Necessary and sufficient conditions for the well e^(−r) + 10e^(−4r) to bind

In the continuum in three dimensions, H = −∇² − g v(r) (ħ = 1, mass ½), with v(r) = e^(−r) + 10e^(−4r). For angular momenta ℓ = 0, 1, 3, 4, 6, 7 and 15, bound the coupling at which the first bound state appears.

Bounds and their coefficients are rounded outwards (lower bounds down, sufficient couplings up). The table of lower bounds and the errors come from the printed numbers.

With t = ln r and λ = ℓ + ½, a sector binds exactly when some w(t), which stands for √r times the radial function, has ∫(w′² + λ²w²) dt < g∫q w² dt, where q = r²v. Hölder's inequality and the sharp Sobolev inequality on the line then require g^p I(p) ≥ C(2λ)^(2p−1), with I(p) = ∫q^p dt and C = p^p Γ(p)²/((p − 1)^(p−1) Γ(2p)) (Glaser–Martin–Grosse–Thirring). p = 1 is Bargmann's condition.

I(1) = ∫ [r e^(−r) + 10r e^(−4r)] dr = 1 + 5/8 = 13/8 = 1.625, so g ≥ 16λ/13
I(5/4) = ∫ r^(3/2) (e^(−r) + 10e^(−4r))^(5/4) dr ≈ 1.29631, so g ≥ 2.0950λ^(6/5)
I(3/2) = ∫ r²(e^(−r) + 10e^(−4r))^(3/2) dr ≈ 1.05170, so g ≥ 2.4693λ^(4/3)
I(2) = ∫ [r³e^(−2r) + 20r³e^(−5r) + 100r³e^(−8r)] dr = 3/8 + 24/125 + 75/512 = 45663/64000 ≈ 0.713484, so g ≥ 2.7340λ^(3/2)
I(3) = ∫ [r⁵e^(−3r) + 30r⁵e^(−6r) + 300r⁵e^(−9r) + 1000r⁵e^(−12r)] dr = 40/243 + 25/324 + 4000/59049 + 625/15552 = 1321555/3779136 ≈ 0.349698, so g ≥ 2.7408λ^(5/3)
I(4) = ∫ [r⁷e^(−4r) + 40r⁷e^(−7r) + 600r⁷e^(−10r) + 4000r⁷e^(−13r) + 10000r⁷e^(−16r)] dr ≈ 0.178564, so g ≥ 2.6396λ^(7/4)
I(6) = ∫ [r¹¹e^(−6r) + 60r¹¹e^(−9r) + 1500r¹¹e^(−12r) + 20000r¹¹e^(−15r) + 150000r¹¹e^(−18r) + 600000r¹¹e^(−21r) + 1000000r¹¹e^(−24r)] dr ≈ 0.0492107, so g ≥ 2.4646λ^(11/6)
p → ∞ is Hardy's bound. q peaks at r ≈ 1.72, where dq/dr = −r(r − 2)e^(−r) − 20r(2r − 1)e^(−4r) vanishes, and q ≤ 0.56017 gives g ≥ 1.7851λ².

The resulting lower bounds on g are:
ℓ | p = 1 | 5/4 | 3/2 | 2 | 3 | 4 | 6 | ∞
0 | 0.615 | 0.911 | 0.979 | 0.966 | 0.863 | 0.784 | 0.691 | 0.446
1 | 1.84 | 3.40 | 4.23 | 5.02 | 5.387 | 5.366 | 5.18 | 4.01
3 | 4.30 | 9.42 | 13.1 | 17.9 | 22.1 | 23.6 | 24.50 | 21.8
4 | 5.53 | 12.7 | 18.3 | 26.0 | 33.6 | 36.6 | 38.84 | 36.1
6 | 8.00 | 19.8 | 29.9 | 45.3 | 62.0 | 69.8 | 76.2 | 75.4
7 | 9.23 | 23.5 | 36.2 | 56.1 | 78.7 | 89.7 | 99.0 | 100.4
15 | 19.0 | 56.1 | 95.4 | 166 | 264 | 319 | 374 | 428

As v never rises, the s wave also needs √g ∫√v dr ≥ π/2 (Calogero–Cohn), and ∫√v dr ≈ 2.85693 gives g ≥ 0.302. Martin's s-wave condition is g² ∫v dr ∫r²v dr ≥ 1. Here ∫v dr = 1 + 5/2 = 7/2 = 3.5 and ∫r²v dr = 2 + 5/16 = 37/16 = 2.3125, so g ≥ 0.351.

Any trial w gives a sufficient coupling, the left side's integral over the right's. Calogero's has a kink at r = R, and the Sobolev optimizers are smooth.
ℓ = 0: √min(r/R, R/r) with R = 1.1 gives 1/0.81248, or 1.231. √sech(ln r) gives (3π/8)/1.17325, or 1.0042.
ℓ = 1: min(r/R, R/r)^(3/2) with R = 1.2 gives 3/0.35668, or 8.42. sech²(3 ln(r/1.1)/4) gives (24/5)/0.879114, or 5.461.
ℓ = 3: min(r/R, R/r)^(7/2) with R = 1.5 gives 7/0.15844, or 44.2. sech⁸(7 ln(r/1.1)/16) gives (229376/12155)/0.760131, or 24.83.
ℓ = 4: min(r/R, R/r)^(9/2) with R = 1.6 gives 9/0.12366, or 72.8. sech⁸(9 ln(r/1.2)/16) gives (294912/12155)/0.610852, or 39.720.
ℓ = 6: min(r/R, R/r)^(13/2) with R = 1.7 gives 13/0.085867, or 151.4. sech⁸(13 ln(r/1.3)/16) gives (32768/935)/0.431524, or 81.3.
ℓ = 7: min(r/R, R/r)^(15/2) with R = 1.7 gives 15/0.074486, or 202. sech⁸(15 ln(r/1.3)/16) gives (98304/2431)/0.375247, or 107.8.
ℓ = 15: min(r/R, R/r)^(31/2) with R = 1.7 gives 31/0.036116, or 859. sech⁸(31 ln(r/1.6)/16) gives (1015808/12155)/0.183152, or 457.

A validated node count gives the true thresholds, and relative errors are measured from the middle of its interval. The table has them for the better upper bound and for the best finite p above. Its last columns share out the latter's loss, unless that is negligible, between the two inequalities, in the true state (uncertified).
ℓ | between | upper bound's error | p | its error | Hölder's share | Sobolev's
0 | 0.99563 and 0.99564 | 0.86% | 3/2 | 1.7% | 66% | 34%
1 | 5.4375 and 5.4376 | 0.43% | 3 | 0.93% | 71% | 29%
3 | 24.705 and 24.706 | 0.50% | 6 | 0.83% | 59% | 41%
4 | 39.6378 and 39.6379 | 0.21% | 6 | 2.0% | 46% | 54%
6 | 80.19 and 80.20 | 1.4% | 6 | 5.0% | 41% | 59%
7 | 105.83 and 105.84 | 1.9% | 6 | 6.5% | 40% | 60%
15 | 439.9 and 440.0 | 3.9% | 6 | 15% | 38% | 62%